Chiral Rabi model with a Kerr term and a cross-Kerr term: lowest level of a sector

A doublet (σz = ±1, σ₊ = σ₋† = |↑⟩⟨↓|) couples to untruncated oscillators a and b. In units of a's quantum,
H = a†a + b†b + 0.25a†²a² + 0.1a†a b†b + 1.5(aσ₊ + a†σ₋) + 1.5(b†σ₊ + bσ₋).
Enclose the lowest energy E among the states that H connects to |0,0,↑⟩ (no quanta in a, none in b).

Bounds are rounded outwards (lower ones down, upper ones up). Gaps, misses and percentage errors come from the printed numbers.

bσ₋ annihilates |0,0,↑⟩, and a†σ₋ and b†σ₊ alternately generate |0,0,↑⟩, |1,0,↓⟩, |1,1,↑⟩, |2,1,↓⟩, |2,2,↑⟩, …. In this chain d(n) = ⟨n|H|n⟩ and β(n) = ⟨n−1|H|n⟩², counting sites from 0.
|j,j,↑⟩: d(2j) = j + j + 0.25j(j−1) + 0.1j² = 0.35j² + 1.75j, β(2j) = 2.25j.
|j+1,j,↓⟩: d(2j+1) = (j+1) + j + 0.25j(j+1) + 0.1j(j+1) = 0.35j² + 2.35j + 1, β(2j+1) = 2.25(j+1).
Thus d = 0, 1, 2.1, 3.7, 4.9, 7.1, 8.4, 11.2, … and β = 0, 2.25, 2.25, 4.5, 4.5, 6.75, 6.75, 9, ….

For any weight q > 0, a link can lower the energy by at most qψ(n)² + (β/q)ψ(n−1)², by a completed square. So H ≥ diag R, with R(n) = d(n) − q(n) − β(n+1)/q(n+1) and q(0) = 0. The weights q(2j) = 2j and q(2j+1) = 1.5(j+1) give
R(2j) = 0.35j² + 1.75j − 2j − 1.5 = 0.35j² − 0.25j − 1.5,
R(2j+1) = 0.35j² + 2.35j + 1 − 1.5(j+1) − 1.125 = 0.35j² + 0.85j − 1.625.
So R = −1.5, −1.625, −1.4, −0.425, −0.6, … and E ≥ R(1) = −1.625.

Now keep sites 0 to 6 exact. For the tail, q(2j) = 2.5j and q(2j+1) = 2.5(j+1) give
R(2j) = 0.35j² + 1.75j − 2.5j − 0.9 = 0.35j² − 0.75j − 0.9,
R(2j+1) = 0.35j² + 2.35j + 1 − 2.5(j+1) − 0.9 = 0.35j² − 0.15j − 2.4.
Beyond site 6, R(n) ≥ R(7) = 0.3 ≥ x = −1.45, so there the pivots of H − x, eliminated inwards by p(n) = d(n) − x − β(n+1)/p(n+1), are at least q(n). From q(7) = 10, rounding down:
p(6): 9.85 − 9/10 → 8.95
p(5): 8.55 − 6.75/8.95 → 7.795
p(4): 6.35 − 6.75/7.795 → 5.484
p(3): 5.15 − 4.5/5.484 → 4.329
p(2): 3.55 − 4.5/4.329 → 2.51
p(1): 2.45 − 2.25/2.51 → 1.553
p(0): 1.45 − 2.25/1.553 → 0.001
All are positive, so E ≥ −1.45. The state ψ = (50, −48, 29, −14, 5, −2) has Σψ² = 5870 and Σdψ² = 2304 + 1766.1 + 725.2 + 122.5 + 28.4 = 4946.2, and the links subtract 2(2400√2.25 + 1392√2.25 + 406√4.5 + 70√4.5 + 10√6.75) ≥ 13447.4, so ⟨H⟩ ≤ (4946.2 − 13447.4)/5870 ≤ −1.448.

The coupling lowers the level by S = d(0) − E ≈ 1.45. Each row is a separate certificate, whose pivots keep more digits than the worked ones.
last site kept | lower (pivots) | upper (chain cut there) | gap/S | time
1 | −2.20 (tail) | −1.08 | 0.77 | 4 ms
2 | −2.20 (tail) | −1.33 | 0.60 | 3 ms
4 | −1.4494 | −1.4454 | 0.0028 | 4 ms
5 | −1.44927 | −1.44879 | 3.3e-4 | 4 ms
7 | −1.4491716 | −1.4491690 | 1.8e-6 | 3 ms
9 | −1.4491708557 | −1.4491708506 | 3.5e-9 | 3 ms
(tail): set by the least R further out.

The bound −1.625 misses by 12% of S, of which 75% is ⟨R⟩ − R(1) and 25% the dropped squares. Uncertified, ⟨a†a⟩ ≈ 0.617, ⟨b†b⟩ ≈ 0.187 and ⟨σz⟩ ≈ 0.140.

Second-order perturbation theory about site 0 gives 0 − 2.25/1 ≈ −2.250, which is too low by 55% of S. Fourth order adds (2.25/1²)(2.25/1 − 2.25/2.1) ≈ 2.652, and the sum, 0.402, is too high by 128% of S.

With the couplings scaled by λ, new round weights, and the miss and S taken from each row's upper bound:
λ | bound from the least R | E | its miss/S
0.25 | −0.1875 | [−0.1319, −0.1318] | 42%
0.5 | −0.5625 | [−0.4627, −0.4626] | 22%
1.5 | −3.275 | [−2.739, −2.738] | 20%
2 | −4.700 | [−4.293, −4.292] | 9.5%
3 | −9.050 | [−8.097, −8.096] | 12%